A spin-1 Coulomb problem with spin–orbit coupling along one axis, in a Zeeman field

In effective atomic units, H = ½p² + 0.2S_yp_z − 0.05S_z − 1/r, with spin-1 matrices S. Enclose E, the lowest level with L_z = m = 1 and even parity under z → −z combined with 2S_z² − 1, in the 3D continuum.

Bounds, including intermediate ones, are rounded outwards (lower ones down, upper ones up), and each ε up to which W ≥ 0 is proved is rounded down. Gaps and percentages come from the printed numbers.

Without the attraction, H₀ has the lowest band ½p² − √((0.2p_z)² + 0.05²). At its minimum the spin lies along the field, and the energy is E₀ = −0.05.

Absorbing the coupling into a matrix gauge field costs at most 0.04/2, so the diamagnetic inequality at m = 1 gives E ≥ −0.125 − 0.02 − 0.05 = −0.195. Giving 0.36p² to the attraction puts its lowest level in this sector, n = 2, at −0.125/0.72. Then the band of H₀ − 0.36p² starts at −0.2²/0.56 − 0.28·0.05²/0.08 ≥ −0.0802. Together, E ≥ −0.2539. From above, the trial function r e^(−λr) with nℓ, spin = 2p, +1 has ⟨H⟩ = 0.5λ² − 0.5λ − 0.05, and λ = 0.5 gives E ≤ −0.175.

To prove E ≥ ε, show that H − ε has no negative eigenvalue. For a share t of the kinetic energy, write H − ε = [t(p² + λ²)/2 − 1/r] + W. The bracket is diagonal in the Sturmians, which are Coulomb functions with the common exponent λ and ⟨1/r⟩ = 1. Its entries are tλn − 1, with n = radial nodes + ℓ + 1, so only the first few are negative. If W ≥ 0, then W ≥ WP(PWP)⁻¹PW for any projector P (Aronszajn), and with P on a few Sturmians that leaves a finite matrix.

Now P takes all Sturmians with n ≤ N. The upper bound is Rayleigh–Ritz's in the same shells, with its own λ, and both are checked in interval arithmetic.
N | functions | λ | t | lower | upper | gap/binding | seconds, given λ
2 | 2 | 0.6 | 0.67 | −0.196 | −0.1750 | 0.16 | 0.009
3 | 5 | 0.55 | 0.7 | −0.18299 | −0.18161 | 0.010 | 0.009
4 | 10 | 0.55 | 0.7 | −0.182393 | −0.182293 | 7.6e-4 | 0.009
6 | 24 | 0.55 | 0.7 | −0.182354929 | −0.18235463 | 2.3e-6 | 0.01
8 | 44 | 0.55 | 0.7 | −0.18235483869 | −0.18235483802 | 5.1e-9 | 0.01
The binding energy obeys 0.13235483802 ≤ E₀ − E ≤ 0.13235483869, and relative gaps use its lower end. The earlier lower bounds fall short of the best upper one by 9.6% (diamagnetic inequality) and 54% (shared kinetic energy).

At N = 4 and λ = 0.55, a small t leaves more Sturmians with tλn < 1, and a large t makes W ≥ 0 fail sooner:
t | 1/(tλ) | W ≥ 0 is proved up to ε = | lower
0.07 | 26.0 | −0.0606 | none found
0.2 | 9.09 | −0.0803 | none found
0.4 | 4.55 | −0.1126 | −0.1837
0.7 | 2.60 | −0.1820 | −0.182393
0.84 | 2.16 | −0.2571 | −0.2571

The best Ritz function's moments (uncertified), with the first trial's in brackets, are ⟨1/r⟩ ≈ 0.255 (0.250), ⟨r⟩ ≈ 4.89 (5.00), ⟨S_yp_z⟩ ≈ −0.0847 (0) and ⟨S_z⟩ ≈ 0.932 (1.00). The weights of ℓ = 1, 2 and 3 are 0.9395, 0.0552 and 0.0050, with the rest at higher ℓ.

Other levels, bounded the same way:
sector | level | lower | upper | level − E ≥ | ≤
m = 0, even parity | 1 | −0.56011 | −0.56010 | −0.37776 | −0.37774
m = 0, odd parity | 1 | −0.52021 | −0.52019 | −0.33786 | −0.33783
m = 1, odd parity | 1 | −0.15015 | −0.15014 | 0.03220 | 0.03222

The sector's lowest level of H + gS_z is concave in g, and its slope is the mean ⟨S_z⟩. So the chords between lower bounds at ±g and E ≤ −0.18235483802 enclose that mean.
g | lower at g | lower at −g | mean ≥ | ≤
0.01 | −0.17312198495 | −0.19174657497 | 0.923 | 0.940
0.002 | −0.18049333688 | −0.18422255744 | 0.9307 | 0.9339
0.0002 | −0.18216840009 | −0.18254133941 | 0.93218 | 0.93251